Weighted clusters for the spin-1 bilinear-biquadratic model on the frustrated bilayer triangular lattice, J = (1, 1, 0.4), b = 1.5

Spins 1 sit on the infinite frustrated bilayer triangular lattice. Its 2D cell has two sites (A1, A2), and A1(1,0) is A1 shifted by (1,0) cells. Each cell's 13 bonds form three symmetry classes:
class 1, J₁ = 1: A1–A1(1,0), A1–A1(0,1), A1–A1(1,−1), A2–A2(1,0), A2–A2(0,1), A2–A2(1,−1) (in a layer, making separate nets)
class 2, J₂ = 1: A1–A2 (rungs, making dimers)
class 3, J₃ = 0.4: A1–A2(1,0), A1–A2(−1,0), A1–A2(0,1), A1–A2(0,−1), A1–A2(1,−1), A1–A2(−1,1) (diagonals between the layers, making a connected net)
H = Σ J [Sᵢ·Sⱼ + b (Sᵢ·Sⱼ)²] counts each bond once, with b = 1.5 and ħ = 1. Bound the ground-state energy per site, e.

Bounds are rounded outwards (lower ones down, upper ones up). Unless stated otherwise, gaps and percentages come from the printed numbers.

Let c₁, c₂, c₃ be the means of ⟨S·S⟩ over each class and q₁, q₂, q₃ those of ⟨(S·S)²⟩ over each class. Then e = 3c₁ + 0.5 c₂ + 1.2 c₃ + 4.5 q₁ + 0.75 q₂ + 1.8 q₃. One bond has S·S = −2, −1, 1 at total spin 0, 1, 2, with levels 4, 0.5, 2.5 in classes 1 and 2; 1.6, 0.2, 1 in class 3. Term by term, e ≥ (7/2) × 0.5 + 3 × 0.2 = 2.3500.

Any state bounds e from above. These repeat a unit along the given cell vectors, perhaps with commuting or disjoint gates on top, so that interval arithmetic can evaluate them on the infinite lattice.
optimized unit | repeated by | e ≤
six unentangled spins | (1,1) (1,−2) | 7.8 + 10⁻⁶
one 10-site and one 8-site cluster | (4,−5) (1,1) | 7.5863
one 10-site and one 8-site cluster joined by six 3-site gates | (4,−5) (1,1) | 7.4659

For Anderson's cluster bound, spread one cell's total couplings, 6 for c₁, 1 for c₂, 2.4 for c₃, 9 for q₁, 1.5 for q₂ and 3.6 for q₃, over the matching terms in a cluster, to make an operator W. Averaged over its symmetry copies, ⟨W⟩ = 2e in the ground state, so e ≥ λ/2 for its lowest eigenvalue λ. The weights can be tuned, and other terms added with weights that cancel over equivalent places, since neither changes that average. These are six of 43 clusters tried with tuned weights, each the best trade-off of bound and simplicity in its size range, except V, picked as a weaker contrast:
I, a tetrahedron: A1, A2, A2(1,0), A2(0,1)
II, a tetrahedron with one of its 20 neighbours: A1, A2, A2(1,0), A2(0,1), A2(1,1)
III, a 5-site simplex with two of its 19 neighbours: A1, A2, A1(1,0), A2(1,0), A2(0,1), A2(1,1), A2(−1,1)
IV, a tetrahedron with four of its 16 neighbours: A1, A2, A1(1,0), A2(1,0), A1(0,1), A1(1,−1), A1(0,−1), A1(−1,1)
V, A1 with seven of its 13 neighbours: A1, A2, A1(1,0), A1(−1,0), A1(0,1), A1(0,−1), A1(1,−1), A1(−1,1)
VI, a class-1 bond with eight of its 18 neighbours: A1, A1(1,0), A2, A2(1,0), A1(0,1), A1(1,−1), A1(0,−1), A1(1,1), A1(−1,1), A1(2,−1)

The table has certified lower bounds on e, with the number of free weights in brackets. The gap is from a row's best bound to the best trial state's energy, relative to 1.9341, that state's depth below the infinite-temperature energy 9.4.
cluster | sites | bonds by class | equal weights | tuned weights | added pair terms | added four-site terms | gap | seconds
I | 4 | 3+1+2 | 4.8913 | 4.8957 (2) | none free | none free | 133% | 0.1
II | 5 | 5+1+2 | 5.7007 | 5.8797 (4) | none free | none free | 82% | 0.2
III | 7 | 8+2+6 | 5.9233 | 6.3595 (12) | none free | 6.3721 (23) | 57% | 1
IV | 8 | 10+2+8 | 6.1238 | 6.5897 (20) | 6.5990 (24) | 6.6571 (69) | 42% | 9
V | 8 | 12+1+6 | 6.4017 | 6.5117 (2) | none free | none free | 49% | 0.9
VI | 10 | 14+2+10 | 6.3353 | 6.6973 (12) | 6.7324 (18) | not run | 38% | 20
On VI, tuned weights close 32% of the gap from 6.3353 and added pair terms 3.1%.

Number the sites of VI from 1 to 10. Each row's terms share its weight evenly.
for | terms | equal weight | mean in a ground state of that W | tuned weight
c₁ | 1–2 | 3/7 | −0.217 | 0.76
c₁ | 1–5, 1–6, 2–5, 2–6 | 12/7 | −0.334 | 2.07
c₁ | 1–7, 1–9, 2–8, 2–10 | 12/7 | −0.503 | 1.91
c₁ | 3–4 | 3/7 | −0.622 | 0.2
c₁ | 5–8, 5–9, 6–7, 6–10 | 12/7 | −0.659 | 1.06
c₂ | 1–3, 2–4 | 1 | −0.245 | 1
c₃ | 1–4, 2–3 | 0.48 | −0.097 | 0.89
c₃ | 3–5, 3–6, 4–5, 4–6 | 0.96 | −0.059 | 1.2
c₃ | 3–7, 3–9, 4–8, 4–10 | 0.96 | −0.431 | 0.31
q₁ | 1–2 | 9/14 | 1.168 | 1.52
q₁ | 1–5, 1–6, 2–5, 2–6 | 18/7 | 1.186 | 4.17
q₁ | 1–7, 1–9, 2–8, 2–10 | 18/7 | 1.087 | 1.96
q₁ | 3–4 | 9/14 | 1.046 | 0.34
q₁ | 5–8, 5–9, 6–7, 6–10 | 18/7 | 1.051 | 1.01
q₂ | 1–3, 2–4 | 1.5 | 1.290 | 1.5
q₃ | 1–4, 2–3 | 0.72 | 1.248 | 1.45
q₃ | 3–5, 3–6, 4–5, 4–6 | 1.44 | 1.338 | 1.83
q₃ | 3–7, 3–9, 4–8, 4–10 | 1.44 | 1.128 | 0.32
Equal weights let c₁ be −0.659 on 5–8 but −0.217 on the equivalent 1–2. Tuning gives these two terms the weights 0.27 and 0.76, and both means become −0.417 in a mixture of the tuned W's lowest states. For total Sᶻ = 0, 1, 2, 3, 4, W's lowest levels are 13.3929, 13.3929, 13.4204, 13.5066, 13.6290, and no other sector goes below the least of them. With these rounded weights, interval Cholesky factorization proves W ≥ 13.3928, so e ≥ 6.6964. The table's 6.6973 comes from a separate certificate, with the weights tuned to seven decimals.

That optimum still tells apart operators that the lattice makes equivalent. Added terms equalize the sets (a), (b) and (c) in turn, each the best of up to four tried, using four of the six further free weights.
set | added terms | mean just before its turn | weight
(a) | S·S on 5–7, 5–10, 6–8, 6–9 | −0.016 | 0.23
(a) | S·S on 7–10, 8–9 | −0.311 | −0.23
(b) | S·S on 1–8, 1–10, 2–7, 2–9 | 0.114 | 0.02
(b) | S·S on 5–6 | 0.175 | 0.07
(b) | S·S on 7–9, 8–10 | −0.182 | −0.09
(c) | (S·S)² on 5–7, 5–10, 6–8, 6–9 | 1.250 | 0.21
(c) | (S·S)² on 7–10, 8–9 | 1.131 | −0.21
The 18 earlier weights are now 0.85, 2.04, 1.93, 0.19, 0.99, 1, 0.93, 1.2, 0.27, 1.59, 3.83, 2.09, 0.32, 1.17, 1.5, 1.37, 1.91, 0.32. With this rounding, W ≥ 13.4476, so e ≥ 6.7238, a gain of 0.0274. With unrounded weights, the three steps bring 52%, 23% and 25% of the gain. The table's 6.7324 comes from a separate certificate, with all 18 free weights tuned to seven decimals.

The best lower bound is the table's entry for VI with added pair terms, whose certificate isn't printed. So 6.7324 ≤ e ≤ 7.4659, which is 0.3341 to 1.0676 below the unentangled state's 7.8.
uncertified mean | optimum of cluster VI | best trial state | difference × coefficient in e
c₁ | −0.4062 | −0.1986 | 0.6228
c₂ | 0.0267 | 0.1052 | 0.0393
c₃ | −0.2451 | −0.0219 | 0.2678
q₁ | 1.1105 | 1.0575 | −0.2385
q₂ | 1.4846 | 1.7438 | 0.1944
q₃ | 1.1785 | 1.0938 | −0.1525
The last column adds up to 0.7333, which differs from cluster VI's gap of 0.7335 owing to rounding.

Retuning cluster IV, without added terms, at other values of b gives these bounds, beside some of its uncertified means:
b | e ≥ | q₁ | q₂ | q₃
0 | −2.3493 | 1.60 | 1.08 | 1.56
0.5 | 0.8998 | 1.31 | 1.24 | 1.30
1 | 3.8263 | 1.17 | 1.40 | 1.21
2 | 9.2919 | 1.06 | 1.58 | 1.16
2.5 | 11.9646 | 1.05 | 1.59 | 1.15
3.5 | 17.2099 | 1.02 | 1.50 | 1.12
Used as a trial state at another b, the original ground state has energy e + (3q₁ + 0.5 q₂ + 1.2 q₃)(b − 1.5), which can't be below that row's bound. Since e ≤ 7.4659, b = 3.5 gives 3q₁ + 0.5 q₂ + 1.2 q₃ ≥ (17.2099 − 7.4659)/2 ≥ 4.872 and b = 0 gives 3q₁ + 0.5 q₂ + 1.2 q₃ ≤ (−2.3493 − 7.4659)/(−1.5) ≤ 6.544.